The lowest energy per electron in the attractive Hubbard model on the honeycomb lattice

Spin-½ electrons move on an infinite two-dimensional lattice with sites A and B in each cell. Each cell's bonds, with the far end's cell offset in brackets, are A–B, B–A(1,0), B–A(0,1). Each site has three bonds.

  H = −Σ_bonds t T_ij + Σ_sites U d_i,

with T_ij = Σ_σ (c†_iσ c_jσ + h.c.), n_i = n_i↑ + n_i↓ and d_i = n_i↑ n_i↓. Here t = 1 and U = −6. What is the least x = x_c for which H + xN ≥ 0 at every electron number N? Then −x_c is the infimum of the energy per electron.

Bounds are rounded outwards (lower ones down, upper ones up), and Lanczos's values of Δ up; a tiny safety margin can shift even round values. Percentages come from the printed bounds.

A lower bound on x_c. A pair of energy Δ shows that x_c ≥ −Δ/2. At wave vector k the one-electron levels solve ε² − 3 − 2 cos k₁ − 2 cos k₂ − 2 cos(k₁ − k₂) = 0. Apply c†_A↑ c†_A↓ + c†_B↑ c†_B↓, summed over the cells R with phase exp(ik·R) at k = (0, 0), to the empty lattice. Lanczos's recursion from this state has the diagonal elements −6, 0, 0, 0, 0 and squared couplings 12, 8, 12, 20/3. Two vectors give Δ = −3 − √(9 + 12) ≤ −7.5825, and further ones −7.7779, −7.8295 and −7.8375.
A larger basis has every configuration, up to translation, that H reaches in a few steps from a pair within one site. With 128 of them, the lowest Δ is about −7.840 at k = (0, 0), −7.623 at (0, π/2), −7.257 at (0, π), −7.555 at (π/3, −π/3), −6.968 at (2π/3, −2π/3), −7.476 at (2π/3, 2π/3) and −7.263 at (π, π/2). At k = (0, 0) the proved bounds are:
steps | configurations | x_c is at least
1 | 8 | 3.7912
2 | 20 | 3.8889
3 | 38 | 3.9147
4 | 62 | 3.9189
6 | 128 | 3.9201
Going on to 470 configurations adds nothing at this precision.
One electron at k = (0, 0) has energy at most −3.0000, so x_c ≥ 3, which is no better.

An upper bound. Spread the terms of one cell of H + xN over equivalent places in a cluster operator h. The whole is then a positive sum of symmetric copies of h, so if the empty state is lowest in each, it is an exact ground state. The table has the least x for which this was proved, with each type of term's total shared equally and with the shares optimized. All sites are equivalent. Sites are named by position, so B10 is site B of cell (1,0).
row | sites | bonds | equal weights | optimized | excess over 3.9201 | seconds
(a) | A00 B00 | 1 | 4.855 | 4.855 | 24% | <0.1
(b) | A00 B00 A01 | 2 | 4.785 | 4.501 | 15% | <0.1
(c) | A00 B00 A01 A10 | 3 | 4.939 | 4.303 | 9.8% | <0.1
(d) | A01 B01 A10 B10 A11 | 4 | 4.631 | 4.293 | 9.5% | 0.1
(e) | A00 B00 A01 B01 A10 | 4 | 4.847 | 4.220 | 7.7% | 0.2
(f) | B00 A01 B01 A10 B10 A11 | 6 | 4.264 | 4.264 | 8.8% | 0.2
(g) | A01 B01 A02 B10 A11 B11 | 5 | 4.896 | 4.151 | 5.9% | 0.2
(h) | A00 B00 A01 B01 A10 B10 A11 | 7 | 4.383 | 4.159 | 6.1% | 1
(i) | A01 B01 A02 B02 B10 A11 B11 | 6 | 4.847 | 4.118 | 5.0% | 1
(j) | A01 B01 A02 A10 B10 A11 B11 A20 | 7 | 4.860 | 4.086 | 4.2% | 5

Row (a), with sites numbered from 1 as listed, has bonds 12. At x = 4.86, take
  h = −3 T_12 − 12(d_1 + d_2)/2 + 9.72(n_1 + n_2)/2.
With 1, 2, … electrons the lowest levels are all positive: about 1.86, 0.01, 5.58, 7.44. So x_c ≤ 4.86. The table's 4.855 has a separate certificate, not shown, with less rounded coefficients.

Row (b) has bonds 12 23. At x = 4.51, take
  h = −3(T_12 + T_23)/2 − 3(d_1 + d_3)/2 − 9 d_2 + 3.013(n_1 + n_3)/2 + 6.007 n_2.
The levels are all positive: about 0.66, 0.01, 1.14, 1.34, 4.94, 6.04. So x_c ≤ 4.51. The table's 4.501 has a separate certificate.

Row (e) has bonds 12 23 25 34. At x = 4.22, take
  h = −1.544(T_12 + T_25)/2 − 1.137 T_23 − 0.319 T_34 − 1.777(d_1 + d_5)/2 − 7.411 d_2 − 2.961 d_3 + 0.149 d_4 + 1.505(n_1 + n_5)/2 + 4.79 n_2 + 2.084 n_3 + 0.061 n_4.
The levels are all positive: about 0.0004, 0.0002, 0.05, 0.19, 0.57, 0.71, 1.35, 1.65, 4.38, 4.88. So x_c ≤ 4.22.

Row (g) has bonds 12 23 25 45 56. At x = 4.16, take
  h = −1.888(T_12 + T_23 + T_45 + T_56)/4 − 1.112 T_25 − 1.75(d_1 + d_3 + d_4 + d_6)/4 − 10.25(d_2 + d_5)/2 + 1.598(n_1 + n_3 + n_4 + n_6)/4 + 6.722(n_2 + n_5)/2.
The levels are all positive: about 0.18, 0.007, 0.22, 0.18, 0.48, 0.47, 0.77, 0.76, 1.73, 1.94, 4.25, 4.64. So x_c ≤ 4.16. The table's 4.151 has a separate certificate.

Row (j) is best, and equal weights reach only 4.264. Result: 3.9201 ≤ x_c ≤ 4.086. So no larger complex can lie more than 0.1659 per electron below the best of the trial states. The upper bound comes from row (j), by a separate certificate that is not shown.